Raising a lower bound a few operators at a time: the π and unpaired electrons of Si₅⁻ as a flat ring with equal angles and spacing 2.40 Å

Si₅⁻, as a flat ring with equal angles and spacing 2.40 Å. We keep 3 electrons in 6 localized ROHF/6-31G* orbitals of the doublet, and freeze the other 68. Filled in the mean field: 1 = π(Si1–Si5–Si4). Half filled: 2 = sp(Si5). Empty: 3 = p(Si2), 4 = p(Si3), 5 = π*(Si1–Si5), 6 = π*(Si4–Si5).

Let a_p and b_p remove an up and a down electron from orbital p, and E_pq = a_p†a_q + b_p†b_q. Then H = Σ h_pq E_pq + ½ Σ (pq|rs) (E_pq E_rs − δ_qr E_ps) is defined by these rounded integrals, with h_pq = h_qp and (pq|rs) = (qp|rs) = (rs|pq). Any others are set to zero. That can drop small repulsion integrals. With that and the rounding, this H is only a model of the active space. Energies are in millihartree.
h11 = −532, h22 = −583, h33 = −311, h44 = −311, h55 = −373, h66 = −373, h13 = 46, h14 = 46, h15 = 34, h16 = 34, h34 = −76, h35 = −69, h36 = −13, h45 = −13, h46 = −69, h56 = 6
(11|11) = 211, (11|22) = 209, (11|33) = 183, (11|44) = 183, (11|55) = 212, (11|66) = 212, (22|22) = 317, (22|33) = 157, (22|44) = 157, (22|55) = 211, (22|66) = 211, (33|33) = 329, (33|44) = 183, (33|55) = 185, (33|66) = 142, (44|44) = 329, (44|55) = 142, (44|66) = 186, (55|55) = 313, (55|66) = 169, (66|66) = 313
(13|13) = 32, (14|14) = 33, (15|15) = 41, (16|16) = 42, (35|35) = 10, (46|46) = 10, (56|56) = 13
(11|13) = −14, (11|14) = −14, (22|13) = −33, (22|14) = −33, (22|15) = −29, (22|16) = −29, (22|34) = 18, (22|35) = 20, (22|36) = 21, (22|45) = 21, (22|46) = 20, (22|56) = 27, (33|13) = 57, (33|15) = 11, (33|16) = −13, (33|34) = −15, (33|35) = −18, (33|36) = −10, (44|14) = 57, (44|15) = −13, (44|16) = 11, (44|34) = −15, (44|45) = −10, (44|46) = −18, (55|13) = −15, (55|14) = −31, (55|15) = 45, (55|16) = −34, (55|34) = 10, (55|36) = 14, (55|46) = 17, (66|13) = −31, (66|14) = −15, (66|15) = −34, (66|16) = 45, (66|34) = 10, (66|35) = 17, (66|45) = 14
(13|14) = 13, (13|15) = 12, (13|34) = −11, (13|35) = −12, (13|36) = −10, (14|16) = 12, (14|34) = −11, (14|45) = −10, (14|46) = −12, (15|35) = −16, (15|45) = −15, (15|56) = −15, (16|36) = −15, (16|46) = −16, (16|56) = −15

E₀ is the lowest energy of this finite-basis H for 3 electrons with total spin 1/2. ⟨H⟩ is linear in the moments γ_pq = ⟨E_pq⟩ and Γ(pq|rs) = ⟨E_pq E_rs⟩ − δ_qr γ_ps, the spin-free one- and two-electron reduced density matrices (RDMs). As H is real, we can take the state to be real, with γ_pq = γ_qp and Γ(pq|rs) = Γ(rs|pq) = Γ(qp|sr). Minimizing ⟨H⟩ over all values of the moments that meet a chosen set of necessary conditions is a semidefinite program, and gives a lower bound (the variational 2-RDM method, or bootstrap).

Our operators are the excitations E_pq, the triplet excitations M_pq = √6 b_p†a_q, the singlet pairs S_pq = b_q a_p + b_p a_q, the triplet pairs T_pq = √6 a_q a_p, the hole pairs S† and T†, and c_p = √2 a_p and c†. The square roots only clear fractions. Averaging a state over all directions of its spin leaves γ and Γ unchanged, so we always do so, for trial states too. Then γ and Γ determine the averages of our operators' products. Normal ordering gives
⟨E_pq†E_rs⟩ = δ_pr γ_qs + Γ(qp|rs)
⟨M_pq†M_rs⟩ = 3δ_pr γ_qs − Γ(qp|rs) − 2Γ(qs|rp)
⟨S_pq†S_rs⟩ = Γ(pr|qs) + Γ(ps|qr)
⟨T_pq†T_rs⟩ = Γ(pr|qs) − Γ(ps|qr)
For holes, add 2δ_pq w_rs + 2δ_rs w_pq − δ_ps w_rq − δ_rq w_ps to each Γ(pq|rs), where w = δ − γ.

The N-representability conditions that we impose are:
- Sum rules, two for the number of electrons and one for the total spin: Σ γ_pp = 3, Σ_r Γ(pq|rr) = 2γ_pq and Σ Γ(pq|qp) = 0.
- Box bounds: 0 ≤ γ_pp ≤ 2, 0 ≤ Γ(pp|qq) ≤ 4, and any other γ is within ±1 and Γ within ±2.
- ⟨A†A⟩ ≥ 0 for each single operator A above.
- The square O†O has ⟨O†O⟩ ≥ 0 for every real combination O of the operators in a chosen basis, so that their moment matrix ⟨A†B⟩ is positive semidefinite. It has a block for each type of operator, and the constant 1 counts as type E. Complete blocks give the P (S, T), Q (S†, T†) and G (E, M) conditions.

This H is small enough to diagonalize, so we do that first. To make a trial state, we take the main kets of the exact lowest state, and optimize and round their amplitudes. This trial state, which we don't normalize, gives an upper bound. In its kets, pq creates the singlet pair a_p†b_q† + a_q†b_p†, pp creates a_p†b_p†, and a lone p creates a_p†.
ψ = 200|11 2⟩ − 25|33 2⟩ − 25|44 2⟩ − 20|55 2⟩ − 20|66 2⟩ − 19|34 2⟩ − 15|35 2⟩ − 15|46 2⟩ + 7|13 2⟩ + 7|14 2⟩ + 5|56 2⟩ − 3|15 2⟩ − 3|16 2⟩ − 3|36 2⟩ − 3|45 2⟩
Its energy is U ≈ −1041.066, and its correlation energy, counted from its first ket, is 23. The orbitals hold 1.82, 1.00, 0.06, 0.06, 0.03 and 0.03 electrons. By the gap we mean U minus the lower bound, and by a gain or loss a rise or fall of the lower bound. We also solve with complete blocks beforehand, and use that bound and E₀ to judge our progress and decide when to stop.

We start with the operators that come nearest to annihilating ψ, those whose ⟨A†A⟩ in ψ is under 0.3 times its average over all states with this number and spin:
Block E: all but the constant, E11, E21, E22, E31, E32, E41, E42, E51, E52, E61 and E62
Block M: all but M21, M22, M31, M32, M41, M42, M51, M52, M61 and M62
Block S: all but S11 and S12
Block S†: S11†, S12†, S13†, S14†, S15†, S16†, S22†
Block T: all but T12, T23 and T24
Block T†: T12†, T13†, T14†, T15†, T16†
Block c: all but c1 and c2
Block c†: c1†
The bound is then −1514.

At each step we look for single operators or small groups that would rule out the current minimizer, and shortlist them, mainly by cheap estimates that use ψ. We try each candidate by solving again, and keep the one that raises the bound most per operator. Those that we show or work through are picked afterwards: the winner, and a sample that favours large gains and violations. Choices are made before rounding, and ties or very near ties are broken arbitrarily. Gains, losses and computed bounds follow from the rounded gaps, so a very small gain or loss shows as zero. Moments, matrix entries, weights and other diagnostics are each rounded from unrounded values, so they can disagree in the last digits, or show as zero when small. Numbers are computed in floating point unless they are called proved. Proved bounds are rounded outwards, and the windows between them come from the printed numbers, as do percentages. By the minimizer we mean the optimal moments, taken near their analytic centre if they aren't unique.

The dual solution is a certificate: it writes ⟨H⟩ as the bound plus nonnegative terms, such as weighted squares. A term's slack is its value in ψ, so the slacks add up to the gap and show where the bound, or ψ, falls short. In a tight certificate, an operator's square can therefore have a large weight only if the operator nearly annihilates ψ. A certificate's split into squares isn't unique, so squares that we quote in different places can come from different splits.

Step 1. The gap is 473. We try 31 candidates, and show 8.
Terms with most slack, taking at most one from each block: 42(2 + Γ(16|16)) has 76; 41(2 + Γ(15|15)) has 75; 33(2 + Γ(14|14)) has 58.
(a) The minimizer has Γ(14|16) = −2 (−0.14 in ψ; coefficient 24 in ⟨H⟩, counting every term with this moment) and Γ(13|14) = −2 (−0.17 in ψ; coefficient 26 in ⟨H⟩). For A = E41, B = E16 and C = E13,
⟨A†A⟩ = γ11 + Γ(14|41) = 0.46
⟨A†B⟩ = Γ(14|16) = −2, ⟨B†B⟩ = γ66 + Γ(16|61) = 0.13
⟨A†C⟩ = Γ(13|14) = −2, ⟨B†C⟩ = γ36 + Γ(13|61) = 0.03, ⟨C†C⟩ = γ33 + Γ(13|31) = 0.35
So O = A + 0.8B + 0.7C has ⟨O†O⟩ = −5.3, against 1.4 in ψ.
Adding E41 would constrain Γ(14|14), Γ(13|14), Γ(14|16), γ15 and 3 more, whose box-bound terms have slack 58 + 48 + 45 + 10 + 13 = 174. It gains 165.
(b) The minimizer has Γ(15|15) = −2 (−0.18 in ψ; coefficient 41 in ⟨H⟩), Γ(16|16) = −2 (−0.18 in ψ; coefficient 42 in ⟨H⟩), Γ(11|11) = 0 (1.82 in ψ), Γ(55|55) = 0.01, Γ(56|56) = 0.01 and Γ(66|66) = 0.01. For O = S11 + 0.7 S55 + 0.7 S66,
⟨O†O⟩ = 2Γ(11|11) + 0.98Γ(55|55) + 0.98Γ(66|66) + 2.8Γ(15|15) + 2.8Γ(16|16) + 1.96Γ(56|56) = 0.00 + 0.01 + 0.01 − 5.60 − 5.60 + 0.02 = −11.16, against 2.7 in ψ.
Adding S11 would constrain Γ(16|16), Γ(15|15), Γ(14|14), Γ(13|13) and 3 more, whose box-bound terms have slack 76 + 75 + 58 + 57 + 137 = 403. It gains 432.
Gains from other candidates: E11 → 25; E22 → 18; M31 → 161; M41 → 162; S34† → 49; T34† → 2.
We keep S11, which takes a singlet pair from π(Si1–Si5–Si4).

If a square averages to −v at the minimizer, forcing it up to zero should raise the bound by about kv²/2, where k is its stiffness. A new operator often gains more than that, since it allows other squares too. One extra solve gives the stiffness of every square: 1/k = gᵀ(∇²Φ)⁻¹g, where g is the gradient of that average with respect to the independent moments, and Φ = −μ Σ log det is the interior-point solver's barrier, summed over the blocks and scalar inequalities, at the central path's point with μ = gap/200. These estimates can be a poor guide, so we leave them out at steps where box bounds account for much of the gap, and out of a step's table, or its set of worked examples, if that has an estimate far above the gap.

Step 2. The gap is 41.1. We try 29 candidates, and show 11.
Terms with most slack: the square of S11 + 0.72 S34 + 0.51 S35 + 0.51 S46 + … with weight 12 has 18; the square of S14† + 0.99 S13† + 0.65 S11† + 0.48 S16† + … with weight 16 has 5.
(a) The minimizer has γ16 = 0.28 (−0.03 in ψ; coefficient 68 in ⟨H⟩) and γ11 = 1.44 (1.82 in ψ). For A = M16, B = M46, C = M11 and D = M41,
⟨A†A⟩ = 3γ66 − 2Γ(11|66) − Γ(16|61) = 0.24
⟨A†B⟩ = −2Γ(14|66) − Γ(16|64) = 0.07, ⟨B†B⟩ = 3γ66 − 2Γ(44|66) − Γ(46|64) = 0.33
⟨A†C⟩ = 3γ16 − 3Γ(11|16) = 0.31, ⟨B†C⟩ = −Γ(11|46) − 2Γ(14|61) = 0.01, ⟨C†C⟩ = 3γ11 − 3Γ(11|11) = 0.92
⟨A†D⟩ = −3Γ(14|16) = 0.74, ⟨B†D⟩ = 3γ16 − Γ(14|46) − 2Γ(16|44) = 1.19, ⟨C†D⟩ = −3Γ(11|14) = −1.20, ⟨D†D⟩ = 3γ11 − 2Γ(11|44) − Γ(14|41) = 3.28
So O = A + B − 0.9C − 0.8D has ⟨O†O⟩ = −1.8, against 2.9 in ψ.
Adding M41 would give the enlarged matrix the lowest eigenvalue −1.1, whose eigenvector's square has stiffness 27, which suggests a gain of 16. It gains 11.2.
(b) The minimizer has Γ(15|22) = 0.71 (−0.03 in ψ; coefficient −58 in ⟨H⟩) and Γ(16|22) = 0.71 (−0.03 in ψ; coefficient −58 in ⟨H⟩). For A = E22, B = E15 and C = E16,
⟨A†A⟩ = γ22 + Γ(22|22) = 0.11
⟨A†B⟩ = Γ(15|22) = 0.71, ⟨B†B⟩ = γ55 + Γ(15|51) = 0.10
⟨A†C⟩ = Γ(16|22) = 0.71, ⟨B†C⟩ = γ56 + Γ(15|61) = 0.03, ⟨C†C⟩ = γ66 + Γ(16|61) = 0.10
So O = A − 0.7B − 0.7C has ⟨O†O⟩ = −1.8, against 1.1 in ψ.
Adding E22 would give eigenvalue −1.3 and stiffness 100, so we expect 85, except that a gain can't exceed the gap. It gains 23.2.
Gains from other candidates: E11 → 14.3; M31 and M41 → 21.1; M61 → 1.2; S12 → 0.0; S33† and S34† → 24.7; S34† → 18.8; S34† and S44† → 24.8; S44† → 14.2; S46† → 9.4.
We keep E22, which counts the electrons in sp(Si5).

Step 3. The gap is 17.85. We try 30 candidates, and show 10.
Terms with most slack: the square of E45 − 0.97 E15 + 0.96 E35 − 0.95 E16 + … with weight 9.1 has 6.2; the square of S34 + 0.85 S11 + 0.78 S66 + 0.75 S44 + … with weight 11 has 4.8.
(a) The minimizer has Γ(25|62) = 0.026 (0.002 in ψ; coefficient 0 in ⟨H⟩) and Γ(22|56) = −0.025 (−0.005 in ψ; coefficient 54 in ⟨H⟩). For A = T25, B = T26 and C = T12,
⟨A†A⟩ = Γ(22|55) − Γ(25|52) = 0.051
⟨A†B⟩ = Γ(22|56) − Γ(25|62) = −0.051, ⟨B†B⟩ = Γ(22|66) − Γ(26|62) = 0.050
⟨A†C⟩ = Γ(12|25) − Γ(15|22) = −0.14, ⟨B†C⟩ = Γ(12|26) − Γ(16|22) = −0.14, ⟨C†C⟩ = Γ(11|22) − Γ(12|21) = 2.06
So O = A + B + 0.1C has ⟨O†O⟩ = −0.036, against 0.12 in ψ.
Adding T12 would give eigenvalue −0.018 and stiffness 1.3, so we expect less than 0.01. It gains 0.00.
(b) The minimizer has Γ(13|41) = −0.12 (0.00 in ψ; coefficient 26 in ⟨H⟩) and Γ(13|14) = −0.28 (−0.17 in ψ; coefficient 26 in ⟨H⟩). For A = E13, B = E14, C = E31 and D = E41,
⟨A†A⟩ = γ33 + Γ(13|31) = 0.06
⟨A†B⟩ = γ34 + Γ(13|41) = 0.050, ⟨B†B⟩ = γ44 + Γ(14|41) = 0.06
⟨A†C⟩ = Γ(13|13) = −0.31, ⟨B†C⟩ = Γ(13|14) = −0.28, ⟨C†C⟩ = γ11 + Γ(13|31) = 1.64
⟨A†D⟩ = Γ(13|14) = −0.28, ⟨B†D⟩ = Γ(14|14) = −0.32, ⟨C†D⟩ = Γ(13|41) = −0.12, ⟨D†D⟩ = γ11 + Γ(14|41) = 1.63
So O = A + B + 0.4C + 0.4D has ⟨O†O⟩ = −0.25, against 0.17 in ψ.
Adding E31 and E41 would give eigenvalue −0.24 and stiffness 250, so we expect 7.2. They gain 8.12, and separately they gain 3.89 and 3.94.
Gains from other candidates: E31 → 3.89; E31, E41 and E51 → 9.75; E31, E41 and E61 → 9.82; E41 → 3.94; M31 → 0.19; M31, M41 and M61 → 4.25; S34† → 2.53; T24 → 0.51.
We keep E31 and E41.

Step 4. The gap is 9.73. We try 29 candidates, and show 6.
Terms with most slack: the square of S11† + 0.69 S14† + 0.68 S13† + 0.57 S16† + … with weight 7.7 has 3.9; the square of E14 + 0.96 E13 + 0.77 E15 + 0.76 E16 + … with weight 14 has 2.3.
The off-diagonal moments that lower the minimizer's energy most, relative to ψ, are γ34 = 0.11 (0.05 in ψ; coefficient −152 in ⟨H⟩), γ46 = 0.07 (0.03 in ψ; coefficient −138 in ⟨H⟩) and γ35 = 0.07 (0.03 in ψ; coefficient −138 in ⟨H⟩).
add | lowest eigenvector of the enlarged matrix | eigenvalue −v | eigenvector's square in ψ | k | kv²/2 | gain
1 | 0.5 E22 − 0.3 E15 − 0.3 E16 − 0.5 + … | −0.059 | 0.025 | 3100 | 5.4 | 4.66
E11 | 0.6 E22 − 0.4 E15 − 0.3 E16 − 0.3 E11 + … | −0.10 | 0.050 | 870 | 4.4 | 4.66
E61 | 0.7 E16 + 0.5 E14 + 0.3 E13 + 0.2 E61 + … | −0.041 | 0.028 | 1100 | 0.92 | 1.70
M31, M41, M61 | 0.6 M16 + 0.5 M14 + 0.4 M13 + 0.3 M15 + … | −0.25 | 0.039 | 62 | 1.9 | 2.44
M41 | 0.5 M16 − 0.4 M11 + 0.3 M14 − 0.1 M41 + … | −0.049 | 0.067 | 150 | 0.18 | 0.36
S34† | 0.7 S11† + 0.4 S14† + 0.4 S13† + 0.2 S34† + … | −0.048 | 0.19 | 750 | 0.86 | 0.82
We keep the constant.

Step 5. The gap is 5.07. We try 21 candidates, and show 8.
Terms with most slack: the square of E22 − 0.77 E14 − 0.73 E13 − 0.98 + … with weight 25 has 1.6; the square of S56 + 0.68 S35 + 0.67 S46 + 0.56 S66 + … with weight 15 has 1.0.
(a) The minimizer has Γ(22|33) = 0.00 (0.06 in ψ) and Γ(22|36) = −0.010 (0.015 in ψ; coefficient 42 in ⟨H⟩). For A = T23 and B = T26,
⟨A†A⟩ = Γ(22|33) − Γ(23|32) = 0.006
⟨A†B⟩ = Γ(22|36) − Γ(23|62) = −0.0200, ⟨B†B⟩ = Γ(22|66) − Γ(26|62) = 0.029
So O = A + 0.6B has ⟨O†O⟩ = −0.0076, against 0.13 in ψ.
Adding T23 would give eigenvalue −0.0086 and stiffness 300, so we expect 0.01. It gains 0.03.
(b) The minimizer has Γ(11|11) = 1.72 (1.82 in ψ) and γ11 = 1.840 (1.824 in ψ). For A = S11† and B = S34†,
⟨A†A⟩ = 4 − 4γ11 + 2Γ(11|11) = 0.0738
⟨A†B⟩ = 2Γ(13|14) = −0.381, ⟨B†B⟩ = 2 − γ33 − γ44 + Γ(33|44) + Γ(34|43) = 1.87
So O = A + 0.2B has ⟨O†O⟩ = −0.0038, against 0.28 in ψ.
Adding S34† would give eigenvalue −0.0074 and stiffness 46, so we expect less than 0.01. It gains 0.00.
(c) The minimizer has Γ(16|61) = −0.023 (0.000 in ψ; coefficient 42 in ⟨H⟩) and Γ(16|16) = −0.24 (−0.18 in ψ; coefficient 42 in ⟨H⟩). For A = E16, B = E41, C = E61 and D = E31,
⟨A†A⟩ = γ66 + Γ(16|61) = 0.041
⟨A†B⟩ = Γ(14|16) = −0.187, ⟨B†B⟩ = γ11 + Γ(14|41) = 1.81
⟨A†C⟩ = Γ(16|16) = −0.240, ⟨B†C⟩ = Γ(14|61) = −0.03, ⟨C†C⟩ = γ11 + Γ(16|61) = 1.82
⟨A†D⟩ = Γ(13|16) = −0.09, ⟨B†D⟩ = Γ(13|41) = −0.03, ⟨C†D⟩ = Γ(13|61) = −0.03, ⟨D†D⟩ = γ11 + Γ(13|31) = 1.81
So O = A + 0.1B + 0.1C + 0.05D has ⟨O†O⟩ = −0.014, against 0.0055 in ψ.
Adding E61 would give eigenvalue −0.045 and stiffness 820, so we expect 0.83. It gains 1.81.
Gains from other candidates: E51 and E61 → 3.26; M31, M41 and M51 → 2.57; M31, M41 and M61 → 2.62; M51 → 0.02; M61 → 0.02.
We keep E61, which moves an electron from π(Si1–Si5–Si4) to π*(Si4–Si5). To see why E16 and E61 go together, note that E16|66 2⟩ = E61|11 2⟩. These kets have amplitudes −20 and 200 in ψ, so they cancel in E16 + 0.1 E61. Its square averages to 0.013 in ψ, against 0.031 for E16 alone.

Step 6. The gap is 3.26. We try 20 candidates, and show 9.
Slack in each block or other part of the certificate, leaving out any that rounds to zero: single operators 0.16, E 1.84, M 0.61, S 0.60, T 0.05.
Terms with most slack: the square of E22 − 0.66 E16 + 0.54 E55 − 1 + … with weight 30 has 1.2; the square of M56 + 0.77 M65 + 0.7 M15 − 0.68 M13 + … with weight 10 has 0.5.
(a) The minimizer has Γ(11|11) = 1.73 (1.82 in ψ) and γ11 = 1.851 (1.824 in ψ). For A = S11†, B = S34† and C = S35†,
⟨A†A⟩ = 4 − 4γ11 + 2Γ(11|11) = 0.066
⟨A†B⟩ = 2Γ(13|14) = −0.36, ⟨B†B⟩ = 2 − γ33 − γ44 + Γ(33|44) + Γ(34|43) = 1.87
⟨A†C⟩ = 2Γ(13|15) = −0.37, ⟨B†C⟩ = −γ45 + Γ(33|45) + Γ(34|53) = −0.01, ⟨C†C⟩ = 2 − γ33 − γ55 + Γ(33|55) + Γ(35|53) = 1.89
So O = A + 0.2B + 0.2C has ⟨O†O⟩ = −0.076, against 0.25 in ψ.
Adding S34† and S35† would give eigenvalue −0.073 and stiffness 58, so we expect 0.15. They gain 0.17, and separately they gain 0.00 and 0.00.
(b) The minimizer has Γ(15|51) = −0.018 (0.000 in ψ; coefficient 41 in ⟨H⟩) and Γ(15|15) = −0.23 (−0.18 in ψ; coefficient 41 in ⟨H⟩). For A = E15, B = E31, C = E51 and D = E41,
⟨A†A⟩ = γ55 + Γ(15|51) = 0.0425
⟨A†B⟩ = Γ(13|15) = −0.183, ⟨B†B⟩ = γ11 + Γ(13|31) = 1.82
⟨A†C⟩ = Γ(15|15) = −0.234, ⟨B†C⟩ = Γ(13|51) = −0.02, ⟨C†C⟩ = γ11 + Γ(15|51) = 1.83
⟨A†D⟩ = Γ(14|15) = −0.083, ⟨B†D⟩ = Γ(13|41) = −0.02, ⟨C†D⟩ = Γ(14|51) = −0.02, ⟨D†D⟩ = γ11 + Γ(14|41) = 1.83
So O = A + 0.1B + 0.1C + 0.05D has ⟨O†O⟩ = −0.0089, against 0.0055 in ψ.
Adding E51 would give eigenvalue −0.036 and stiffness 1200, so we expect 0.78. It gains 1.45.
Gains from other candidates: M31 → 0.27; M31 and M41 → 1.31; M31, M41 and M51 → 2.29; M31 and M51 → 1.29; M41 → 0.32; S34† → 0.00; S35† → 0.00.
We keep E51, which moves an electron from π(Si1–Si5–Si4) to π*(Si1–Si5). Note that E15|55 2⟩ = E51|11 2⟩. These kets have amplitudes −20 and 200 in ψ, so they cancel in E15 + 0.1 E51. Its square averages to 0.013 in ψ, against 0.031 for E15 alone.

Step 7. The gap is 1.809. We try 14 candidates, and show 7.
Terms with most slack: the square of E22 − 0.59 E16 − 0.59 E15 − 1 + … with weight 28 has 1.04; the square of M13 + 0.98 M14 − 0.94 M44 − 0.94 M33 + … with weight 2.3 has 0.43.
add | eigenvector | −v | in ψ | k | kv²/2 | gain
M31, M41 | 0.6 M14 + 0.6 M13 + 0.3 M15 + 0.3 M16 + … | −0.16 | 0.048 | 120 | 1.5 | 1.238
M31, M41, M61 | 0.6 M14 + 0.5 M13 + 0.4 M16 + 0.2 M15 + … | −0.22 | 0.020 | 86 | 2.1 | 1.630
M41 | 0.5 M14 + 0.4 M13 + 0.3 M16 − 0.1 M41 + … | −0.051 | 0.080 | 310 | 0.40 | 0.427
M41, M61 | 0.6 M16 + 0.6 M14 + 0.3 M13 − 0.2 M33 + … | −0.11 | 0.060 | 150 | 0.91 | 1.006
M51 | 0.6 M15 − 0.4 M33 + 0.3 M13 − 0.09 M51 + … | −0.018 | 0.044 | 750 | 0.12 | 0.190
M61 | 0.6 M16 − 0.4 M44 + 0.3 M14 − 0.09 M61 + … | −0.019 | 0.045 | 720 | 0.13 | 0.201
S34†, S44† | S11† + 0.2 S34† + 0.1 S44† − 0.08 S13† + … | −0.062 | 0.21 | 65 | 0.12 | 0.110
We keep M31 and M41. Note that M13|33 2⟩ = −M31|11 2⟩. These kets have amplitudes −25 and 200 in ψ, so they cancel in M13 − 0.12 M31. Its square averages to 0.081 in ψ, against 0.17 for M13 alone.

Step 8. The gap is 0.571. We try 10 candidates, and show 3.
add | eigenvector | −v | in ψ | k | kv²/2 | gain
M51 | 0.6 M15 + 0.6 M13 + 0.4 M14 − 0.1 M51 + … | −0.050 | 0.0052 | 280 | 0.35 | 0.387
M51, M61 | 0.5 M14 + 0.5 M13 + 0.4 M16 + 0.4 M15 + … | −0.077 | 0.0030 | 180 | 0.53 | 0.474
M61 | 0.7 M16 + 0.6 M14 + 0.4 M13 − 0.1 M61 + … | −0.051 | 0.0055 | 270 | 0.35 | 0.392
We keep M61, which moves an electron from π(Si1–Si5–Si4) to π*(Si4–Si5) and flips its spin. Note that M16|66 2⟩ = −M61|11 2⟩. These kets have amplitudes −20 and 200 in ψ, so they cancel in M16 − 0.1 M61. Its square averages to 0.035 in ψ, against 0.090 for M16 alone.

With 10 operators added, the bound is −1041.245 and the gap is 0.179. We stop here, because little is left to gain in this way.

To judge what completing one block would gain, we can add up kv²/2 over the negative eigenvectors that it would have at the last minimizer:
block | lowest eigenvalue | Σ kv²/2 | gain
E | 0 | 0 | 0.000
M | −0.020 | 0.001 | 0.082
S | 0 | 0 | 0.000
S† | −0.082 | 0.14 | 0.109
T | −0.0013 | <0.001 | 0.003
T† | 0.18 | 0 | 0.000
Completing every block, which gives all of P, Q and G, would leave a gap of 0.049. Adding the T1 and T2 conditions as well, ⟨O†O + OO†⟩ ≥ 0 for every cubic O, would leave 0.007.

To see which of the first 7 choices still matter, we take each out of the final basis in turn:
operators | gain when added | loss if removed now
S11 | 432 | 12.06
E22 | 23.2 | 8.71
E31, E41 | 8.12 | 7.23
1 | 4.66 | 5.34
E61 | 1.81 | 0.836
E51 | 1.45 | 0.984
M31, M41 | 1.238 | 1.429

The sum-of-squares certificate for the conditions that we chose, rounded to rational numbers and verified in exact arithmetic, proves E₀ ≥ −1041.245. These are some of its main squares:
weight | operator | slack
60 | S33 + 0.45 S13 − 0.45 S34 − 0.24 S35 + … | 0.0003
48 | S55 + 0.84 S15 − 0.38 S13 + 0.37 S66 + … | 0.001
29 | E22 − 0.63 E16 − 0.61 E15 − 0.97 + … | 0.128
15 | M16 + 0.94 M56 + 0.77 M65 + 0.58 M15 + … | 0.011
13 | M14 + 0.52 M55 − 0.32 M36 − 0.31 M63 + … | 0.009
11 | E13 + 0.86 E14 + 0.65 E33 + 0.55 E64 + … | 0.011
The operator S33 − S34 takes an electron from the combination of orbitals φ3 − φ4 (where φ_p is orbital p), which holds only 0.008 electrons. So its square averages to only 0.0033 in ψ, against 0.057 for S33 alone.

With the trial state, we have proved −1041.245 ≤ E₀ ≤ −1041.065, a window of 0.180, or 0.78% of ψ's correlation energy. Our earlier diagonalization gave E₀ ≈ −1041.073, so the lower bound is off by 0.172 and the upper by 0.008.